Weighted clusters for the spin-1/2 Heisenberg model on the bond-decorated kagome lattice

Spins 1/2 sit on the infinite kagome lattice with an extra site on every bond. Its 2D cell has nine sites (A1 to A3, B1 to B6), and B2(0,−1) is B2 shifted by (0,−1) cells. Each cell's twelve bonds are equivalent, with J = 1: A1–B1, A1–B2, A1–B4, A1–B5, A2–B1, A2–B2(0,−1), A2–B3, A2–B6(−1,0), A3–B3, A3–B4, A3–B5(1,−1), A3–B6.
H = Σ J Sᵢ·Sⱼ counts each bond once, with ħ = 1. Bound the ground-state energy per site, e.

Bounds are rounded outwards (lower ones down, upper ones up), and a tiny safety margin can shift even round values. Gaps and percentages come from the printed numbers.

Let c be the mean of ⟨S·S⟩ over the bonds. Then e = (4/3)c. Adding angular momenta shows 4c ≥ −3/2 on a four-arm star (A1, B1, B2, B4, B5). Multiplying by 1/3 gives e ≥ −0.5000.

Any state bounds e from above. These repeat a unit along the given cell vectors, perhaps with commuting or disjoint gates on top, so that interval arithmetic can evaluate them on the infinite lattice.
optimized unit | repeated by | e ≤
nine unentangled spins | (1,0) (0,1) | −0.3333
nine spins with 12 commuting gates exp(−iθSᶻSᶻ), one a bond, in local axes | (1,0) (0,1) | −0.4619
one 16-site and one 11-site cluster | (1,1) (1,−2) | −0.4470
one 16-site and one 11-site cluster joined by five 4-site and one 3-site gate | (1,0) (1,−3) | −0.4739

For Anderson's cluster bound, spread one cell's total coupling, 12 for c, over the matching terms in a cluster, to make an operator W. Averaged over its symmetry copies, ⟨W⟩ = 9e in the ground state, so e ≥ λ/9 for its lowest eigenvalue λ. The weights can be tuned, and other terms added with weights that cancel over equivalent places, since neither changes that average. These are six of 50 clusters tried with tuned weights, each the best trade-off of bound and simplicity in its size range, except V, picked as a weaker contrast:
I, A1 with its four neighbours: A1, B1, B2, B4, B5
II, a bond with its four neighbours and two further sites: A1, B1, B4, B5, A2, B2, B3, B6(−1,0)
III, B1 with its two neighbours and eight further sites: B1, A1, A2, B3, B4, B5, B6(−1,0), B2, B2(0,−1), A3(−1,0), A3(−1,1)
IV, a hexagon with its six neighbours: A1, B1, A2, B3, A3, B4, B2, B5, B6, B2(0,−1), B6(−1,0), B5(1,−1)
V, a dodecagon: A1, B2, A2(0,1), B3(0,1), A3(0,1), B5(1,0), A1(1,0), B1(1,0), A2(1,0), B6, A3, B4
VI, B1 with its two neighbours and eleven further sites: B1, A1, A2, B3, B4, A3, B5, B6(−1,0), B2, B2(0,−1), A3(−1,0), A3(−1,1), B6, B5(1,−1)

The table has certified lower bounds on e, with the number of free weights in brackets. The gap is from a row's best bound to the best trial state's energy, relative to that energy's magnitude, 0.4739.
cluster | sites | bonds | equal weights | tuned weights | added pair terms | added four-site terms | gap | seconds
I | 5 | 4 | −0.5001 | none free | none free | none free | 5.5% | <0.1
II | 8 | 7 | −0.5163 | −0.4985 (6) | −0.4889 (17) | −0.4883 (88) | 3.0% | 0.6
III | 11 | 10 | −0.5534 | −0.4923 (4) | −0.4816 (13) | −0.4805 (78) | 1.4% | 9
IV | 12 | 12 | −0.4894 | −0.4868 (1) | −0.4829 (2) | −0.4827 (5) | 1.9% | 0.5
V | 12 | 12 | −0.5986 | none free | none free | none free | 26% | <0.1
VI | 14 | 14 | −0.5305 | −0.4865 (6) | −0.4794 (29) | not run | 1.2% | 5
On VI, tuned weights close 78% of the gap from −0.5305 and added pair terms 13%. The 11 sites of III beat the 12 of V by 0.1181.

Number the sites of IV from 1 to 12. Each row's terms share its weight evenly.
for | terms | equal weight | mean in a ground state of that W | tuned weight
c | 1–2, 1–6, 2–3, 3–4, 4–5, 5–6 | 6 | −0.337 | 6.8
c | 1–7, 1–8, 3–10, 3–11, 5–9, 5–12 | 6 | −0.398 | 5.2
Equal weights let c be −0.398 on 1–7 but −0.337 on the equivalent 1–2. Tuning gives these two terms the weights 0.87 and 1.1, and both means become −0.365 in a mixture of the tuned W's lowest states. For total Sᶻ = 1, 2, 3, 4, 5, W's lowest levels are −4.3811, −4.3811, −4.3811, −2.4181, 0.1140, and no other sector goes below the least of them. With these rounded weights, interval Cholesky factorization proves W ≥ −4.3812, so e ≥ −0.4868.

That optimum still tells apart operators that the lattice makes equivalent. Added terms equalize the set below.
added terms | mean beforehand | weight
S·S on 2–4, 2–6, 4–6 | 0.217 | −1.26
S·S on 7–8, 9–12, 10–11 | 0.250 | 1.26
The two earlier weights are now 6.7, 5.3. With this rounding, W ≥ −4.3460, so e ≥ −0.4829, a gain of 0.0039.

The best lower bound is the table's entry for VI with added pair terms, whose certificate isn't printed. So −0.4794 ≤ e ≤ −0.4739, which is 0.1406 to 0.1461 below the unentangled state's −0.3333. Quantum Monte Carlo on 900 sites at temperature 1/40 gives an uncertified −0.4760 ± 0.0001, 62% of the way from the lower bound to the upper.